Random isotopes in a harmonic kagome bilayer: the zero-point energy

Atoms of mass 1 on the infinite kagome bilayer (one layer directly above the other) have one displacement x each. A site has 4 in-plane bonds and 1 interlayer bond. A bond costs ½K(x_i − x_j)², with K = 2 (in-plane) and 1 (interlayer). Independently, with probability 1/3, each atom has its mass multiplied by 1/9.
Bound the quantum ground-state energy per atom, e, with ħ = 1.

Bounds and ranges, including those in percent, are rounded outwards (lower ends down, upper ends up). Gaps and other percentages come from the printed bounds.

Let ξ = 1 or 9 be the factor on an atom's inverse mass, so that ξ_k = ⟨ξᵏ⟩ = 11/3, 83/3, 731/3, 6563/3, 59051/3. With D the force-constant matrix in mass-weighted coordinates, e = ½ tr √D per atom. This is 1.4449 to 1.4450 if every ξ = 1, and 4.3349 to 4.3350 if every ξ = 9. It is jointly concave in the ξ's and, as a trace norm, jointly convex in their square roots. By Jensen's inequality, the uniform crystal with ξ = 11/3 gives e ≤ 2.767, and that with ξ = 25/9 = ⟨√ξ⟩² gives e ≥ 2.408. The latter is also the energy of two pure domains, up to rounding.

At most μ₀ = 1 mode per atom can have ω > 0. The moments μ_k = tr Dᵏ per atom are sums over closed walks on the atoms. Staying has the weight 9/m, and stepping along a bond −K/m. Using one atom j times brings a factor ξ_j:
μ₁ = 9ξ₁ = 33
μ₂ = 81ξ₂ + 17ξ₁² = 22226/9
μ₃ = 729ξ₃ + 459ξ₁ξ₂ − 32ξ₁³ = 6010700/27
μ₄ = 6561ξ₄ + 5508ξ₁ξ₃ + 2819ξ₂² − 704ξ₁²ξ₂ + 32ξ₁⁴ = 1715262728/81
μ₅ = 59049ξ₅ + 61965ξ₁ξ₄ + 64890ξ₂ξ₃ − 2880ξ₁²ξ₃ − 3520ξ₁ξ₂² − 160ξ₁⁵ ≈ 2.077382×10⁹

Now 2e sums ω over the modes, and μ_k sums ω²ᵏ. By Hölder's inequality, e ≤ ½√(μ₀μ₁) ≤ 2.8723 and e ≥ ½√(μ₁³/μ₂) ≥ 1.9073. Polynomials that are nonnegative for ω ≥ 0 and have no odd power beyond ω, summed over the modes, do better:
(ω − 3)²(ω − 10)²(ω² + 26ω + 199) = ω⁶ − 248ω⁴ + 26191ω² − 131820ω + 179100 ≥ 0, so 263640e ≤ 179100μ₀ + 26191μ₁ − 248μ₂ + μ₃, or e ≤ 2.4791.
ω(ω − 5)²(ω − 10)²(11ω³ + 330ω² + 3475ω + 13500) = 11ω⁸ − 2850ω⁶ + 256875ω⁴ − 11562500ω² + 33750000ω ≥ 0, so 67500000e ≥ 11562500μ₁ − 256875μ₂ + 2850μ₃ − 11μ₄, or e ≥ 2.2032.

Such polynomials with n double roots need the moments up to μ_2n, and the best roots are Gauss nodes. The moments are exact, from an expansion in the fluctuations of ξ with the listed number of terms.
n | μ_2n/μ_(2n−1) | terms | e ≥ | e ≤ | gap/upper bound | seconds from n − 1 to n
2 | 95.1 | 309 | 2.207 | 2.475 | 11% | 0.003
3 | 100 | 2084 | 2.359 | 2.443 | 3.4% | 0.007
4 | 104 | 13168 | 2.388 | 2.435 | 1.9% | 0.02
5 | 106 | 80044 | 2.3984 | 2.4280 | 1.2% | 0.2
6 | 108 | 479503 | 2.4092 | 2.4256 | 0.68% | 1
7 | 110 | 2827554 | 2.4151 | 2.4248 | 0.40% | 10
In all, 2.4151 ≤ e ≤ 2.4248.

The random mixture lies 0.2% to 0.7% above two pure domains, so zero-point motion strictly favours demixing. At other probabilities, with n = 6 or the domains for the lower bound:
probability | μ₁ | μ₂ | e ≥ | e ≤ | excess over domains
0.1 | 16.2 | 784.08 | 1.7339 (domains) | 1.7428 | at most 0.52%
0.25 | 27 | 1854 | 2.1678 | 2.1824 | 0.01% to 0.70%
0.5 | 45 | 3746 | 2.8931 | 2.9096 | 0.1% to 0.7%
0.75 | 63 | 5774 | 3.6172 | 3.6281 | 0.1% to 0.5%
0.9 | 73.8 | 7056.08 | 4.0469 | 4.0541 | 0.02% to 0.21%